The number of promoted electrons in 1,2,5-thiadiazole from density matrices under an energy cap

1,2,5-Thiadiazole, C₂H₂N₂S, is the planar ring S–N–CH–CH–N, numbered 1 to 5 in that order. The ring atoms lie on a circle in the yz plane, with z pointing from its centre to S1 and numbers increasing from +z towards +y, and outside bonds are radial. Its bonds, and their symmetric copies, are S1–N2 = 1.66, N2–C3 = 1.31, C3–C4 = 1.44 and C–H = 1.09 Å. Ĥ is the Coulomb Hamiltonian of 6 π electrons (38 more are frozen) in 5 orbitals: π₁² π₂² π₃² of Hartree–Fock (RHF) in cc-pVDZ, and the 2 virtual π combinations closest to the STO-3G space. Its rounded integrals define a finite-basis problem, not the continuum one. Energies are in mEh, with totals counted from E(RHF) = −583.302 Eh. The Fock levels are π₁ −596 (26% on S1), π₂ −428 (38% each on N2 and N5), π₃ −369 (59% on S1), π₄ 160 (29% each on N2 and N5) and π₅ 312 (38% each on C3 and C4). Percentages are uncertified weights of orbitals on atoms and, below, of vectors in excitations i → a of the RHF determinant (only the largest are listed).

ψ is the lowest of 28 ¹A₁ states (in C₂v), and A is the number of promoted electrons, the total occupation of the orbitals that RHF leaves empty. Operators are projected on these states. Enclose ⟨A⟩ in ψ by semidefinite programs over the 106 elements of the one- and two-electron density matrices, given the electron number N, the spin S and an upper bound U on the energy. Bounds are rounded outwards. Widths are taken from the printed bounds; other table entries, intermediate steps and diagnostics use unrounded values.

The one-electron matrix of A has the rounded eigenvalues 0 (×3), 1 (×2). Filling the unrounded ones from either end with 3 pairs gives A₋ = 0 ≤ A ≤ A₊ = 4. Every state has ⟨O†O⟩ ≥ 0 for O ~ aa (D), a†a† (Q) and a†a (G), and ⟨O†O + OO†⟩ ≥ 0 for aaa (T1) and a†aa (T2). For O ~ a†a that keep its spin and spatial symmetry, the eigenstate ψ also obeys 4 Brillouin equations ⟨[Ĥ, O]⟩ = 0 (B) and, being the lowest, stability, ⟨[O†, [Ĥ, O]]⟩ ≥ 0 (St). So ⟨A⟩ lies between the extremes of A over all density matrices that pass these tests and have ⟨Ĥ⟩ ≤ U; no gap is needed. With U = −55.97, from full CI, verified dual solutions give these intervals, whose widths are in units of 0.146, the distance from RHF's 0 to the uncertified true 0.146:
conditions | largest block | seconds | energy ≥ | ⟨A⟩ | width
D and occupations ≤ 2 | 9 | 0.20 | −1126 | [A₋, 3.77] | 26
DQ | 9 | 0.23 | −99 | [0.02, 0.93] | 6.2
DQG | 13 | 0.33 | −59.0 | [0.09, 0.24] | 1.0
DQG + B | 13 | 0.32 | −59.0 | [0.09, 0.24] | 1.0
DQG + T1 + T2 | 63 | 1.8 | −55.977 | [0.1432, 0.1495] | 0.043
DQG + T1 + T2 + B | 63 | 1.8 | −55.977 | [0.1432, 0.1495] | 0.043

B removes under 3% of the DQG width. It cannot raise the energy bound, since the relaxed set is closed under orbital rotations. T1 and T2 take the distance from that bound to U from 3.03 to 0.007, for which a square-root law predicts a width of 0.15×√(0.007/3.03) ≈ 0.0072; it is 0.0063. Keeping occupations between 0 and 2, DQG + B gives [0.08, 0.26] without D, [0.06, 0.35] without Q and [0.02, 0.93] without G.

On states of this N and S, with the squares O†O sorted by O's spin, the DQG certificates read, with rounded multipliers, A − 0.09 ⪰ 0.00906(U − Ĥ) + squares, whose mean in ψ includes 36% from triplet G, 26% from singlet G and 15% from singlet Q; and 0.24 − A ⪰ 0.0143(U − Ĥ) + squares, whose mean in ψ includes 34% from singlet G, 24% from triplet G and 19% from singlet Q. DQG's extreme one-electron density matrices (uncertified) differ most in:
element | of A | at the minimum | in ψ | at the maximum
π₄ | 1 | 0.056 | 0.093 | 0.148
π₂ | 0 | 1.948 | 1.914 | 1.862
π₅ | 1 | 0.037 | 0.053 | 0.085
π₃ | 0 | 1.980 | 1.971 | 1.951
The minimum has |⟨[Ĥ, O]⟩| = 3.2 for the rotation of π₂ into π₅, and a violated doublet T2 condition, led by a†(π₂) a(π₃) a(π₄). The maximum has |⟨[Ĥ, O]⟩| = 3.4 for the rotation of π₁ into π₄, and a violated doublet T2 condition, led by a†(π₃) a(π₂) a(π₄).

Looser caps give these intervals, beside the extremes over genuine states under the same cap:
cap U | all ¹A₁ states (uncertified) | DQG | DQG + B | DQG + B + St
none | – | [A₋, A₊] | [A₋, 3.95] | [A₋, 2.77]
0 (RHF) | [0.00, 0.59] | [A₋, 0.62] | [A₋, 0.62] | [A₋, 0.62]
−54.1 (CISD) | [0.10, 0.21] | [0.07, 0.26] | [0.07, 0.26] | [0.07, 0.26]
−55.97 (full CI) | [0.1442, 0.1484] | [0.09, 0.24] | [0.09, 0.24] | [0.09, 0.24]

With no cap, B and St leave 69% of DQG's interval, and B alone 99%. Every other configuration has A ≥ 1, so the RHF determinant has a weight of at least 0.8505 in ψ.